²⁴Na in Elliott's model with Majorana exchange, spin–orbit coupling and pairing: Casimir bounds

²⁴Na is modelled as three protons and five neutrons in the sd shell, a finite basis of six oscillator orbitals, outside ¹⁶O. In MeV,
H = −0.02 Q·Q − 0.5 M − Σl·s − 0.2 P,
where Q = Σ √(16π/5) r²Y₂ is Elliott's quadrupole operator within the shell (oscillator length 1), M sums the exchange of positions over all pairs, Σl·s is the spin–orbit coupling, and P is isovector pairing, which has the eigenvalue 6 on one fully coherent L = S = 0 pair. Bound the ground-state energy E.

Bounds are rounded outwards (lower ones down, upper ones up). Gaps come from the printed numbers.

E is at least the sum of the terms' separate minima, which group theory bounds. Q·Q = 4C − 3L(L + 1) ≤ 4C, with the SU(3) Casimir C = λ² + μ² + λμ + 3λ + 3μ. The orbital symmetry is a Young diagram of 8 boxes, with at most four columns (for the four spin–isospin states), the first two holding at least 5. Its greatest C comes from giving its rows to orbitals (n_z, n_x, n_y) in an extreme order, with λ = Σ(n_z − n_x) and μ = Σ(n_x − n_y). For [4 3 1],
4·(2,0,0) + 3·(1,1,0) + (1,0,1) = (12, 3, 1), so (λ, μ) = (9, 2) and C = 136.
Another order gives 4·(2,0,0) + 3·(1,1,0) + (0,2,0) = (11, 5, 0), so (λ, μ) = (6, 5) and C = 124.
M is fixed by the diagram, as pairs in a row minus pairs in a column: 9 − 5 = 4.
The best eight of the twelve diagrams are:
diagram | quanta | (λ, μ) | C | M | −0.08 C − 0.5 M
[4 3 1] | (12, 3, 1) | (9, 2) | 136 | 4 | −12.88
[4 2 2] | 4·(2,0,0) + 2·(1,1,0) + 2·(1,0,1) = (12, 2, 2) | (10, 0) | 130 | 2 | −11.4
[4 2 1 1] | 4·(2,0,0) + 2·(1,1,0) + (1,0,1) + (0,2,0) = (11, 4, 1) | (7, 3) | 109 | 0 | −8.72
[3 3 2] | 3·(2,0,0) + 3·(1,1,0) + 2·(1,0,1) = (11, 3, 2) | (8, 1) | 100 | 0 | −8
[3 3 1 1] | 3·(2,0,0) + 3·(1,1,0) + (1,0,1) + (0,2,0) = (10, 5, 1) | (5, 4) | 88 | −2 | −6.04
[4 1 1 1 1] | 4·(2,0,0) + (1,1,0) + (1,0,1) + (0,2,0) + (0,1,1) = (10, 4, 2) | (6, 2) | 76 | −4 | −4.08
[3 2 2 1] | 3·(2,0,0) + 2·(1,1,0) + 2·(1,0,1) + (0,2,0) = (10, 4, 2) | (6, 2) | 76 | −4 | −4.08
[3 2 1 1 1] | 3·(2,0,0) + 2·(1,1,0) + (1,0,1) + (0,2,0) + (0,1,1) = (9, 5, 2) | (4, 3) | 58 | −7 | −1.14

Next, l·s is 1 in d5/2, 0 in s1/2 and −3/2 in d3/2. Filling in that order with protons and with neutrons, Σl·s ≤ [3·1] + [5·1] = 8. The SO(5) quasi-spin Casimir gives P = (8 − v)(22 − v)/8 + [t(t + 1) − T(T + 1)]/2, when v nucleons of isospin t are unpaired. For T ≥ 1, its greatest values are 19 at (v, t, T) = (0, 0, 2), 15 at (2, 1, 1), 14 at (2, 0, 1), 13 at (2, 1, 2) and 12 at (0, 0, 4). Together, E ≥ −12.88 − 1·8 − 0.2·19 = −24.68 MeV.

The density-matrix conditions DQG (⟨O†O⟩ ≥ 0 for O quadratic in the nucleon operators) and T1, T2 (⟨O†O + OO†⟩ ≥ 0 for cubic O), averaged over isospin with ⟨T²⟩ ≥ 2, treat the terms together. The caps Q·Q ≤ 544, M ≤ 4, Σl·s ≤ 8 and P ≤ 19 can be added to them. Gaps to the best upper bound are shares of the quadrupole energy's cap, 10.88 MeV, and the relaxations' means are uncertified.
method | bound | gap | ⟨Q·Q⟩ | ⟨M⟩ | ⟨Σl·s⟩ | ⟨P⟩ | time
separate minima | ≥ −24.68 | 76% | – | – | – | – | –
DQG | ≥ −23.00 | 61% | 657.81 | 6.05 | 2.97 | 19.18 | 50 ms
DQG, caps | ≥ −21.86 | 51% | 544.00 | 4.00 | 5.50 | 17.36 | 80 ms
DQG, T1, T2 | ≥ −19.76 | 31% | 526.40 | 5.08 | 3.99 | 13.50 | 0.6 s
DQG, T1, T2, caps | ≥ −19.52 | 29% | 493.18 | 4.00 | 4.93 | 13.60 | 0.7 s
Hartree–Fock | ≤ −14.98 | – | 426.37 | 3.29 | 3.92 | 4.48 | 0.1 s
diagonalization | ≤ −16.36 | – | 467.19 | 3.42 | 3.98 | 6.68 | 2 s

The DQG optimum exceeds Q·Q's cap by 113.81, M's cap by 2.05 and P's cap by 0.18. Adding one cap alone raises its bound to −22.00 for Q·Q, −22.08 for M and −22.99 for P, and the other changes nothing to these digits. With T1 and T2, the optimum exceeds M's cap by 1.08. Bounding only the mean of T² admits states of lower isospin, for which these caps needn't hold. In the best trial state, the terms fall short of their caps by 0.02·(544 − 467.19) ≈ 1.54 MeV (Q·Q), 0.5·(4 − 3.42) ≈ 0.29 MeV (M), 1·(8 − 3.98) ≈ 4.02 MeV (Σl·s) and 0.2·(19 − 6.68) ≈ 2.46 MeV (P). In all, −19.52 ≤ E ≤ −16.36 MeV, with the lower bound from the row for DQG, T1, T2 and caps, whose own certificate isn't printed.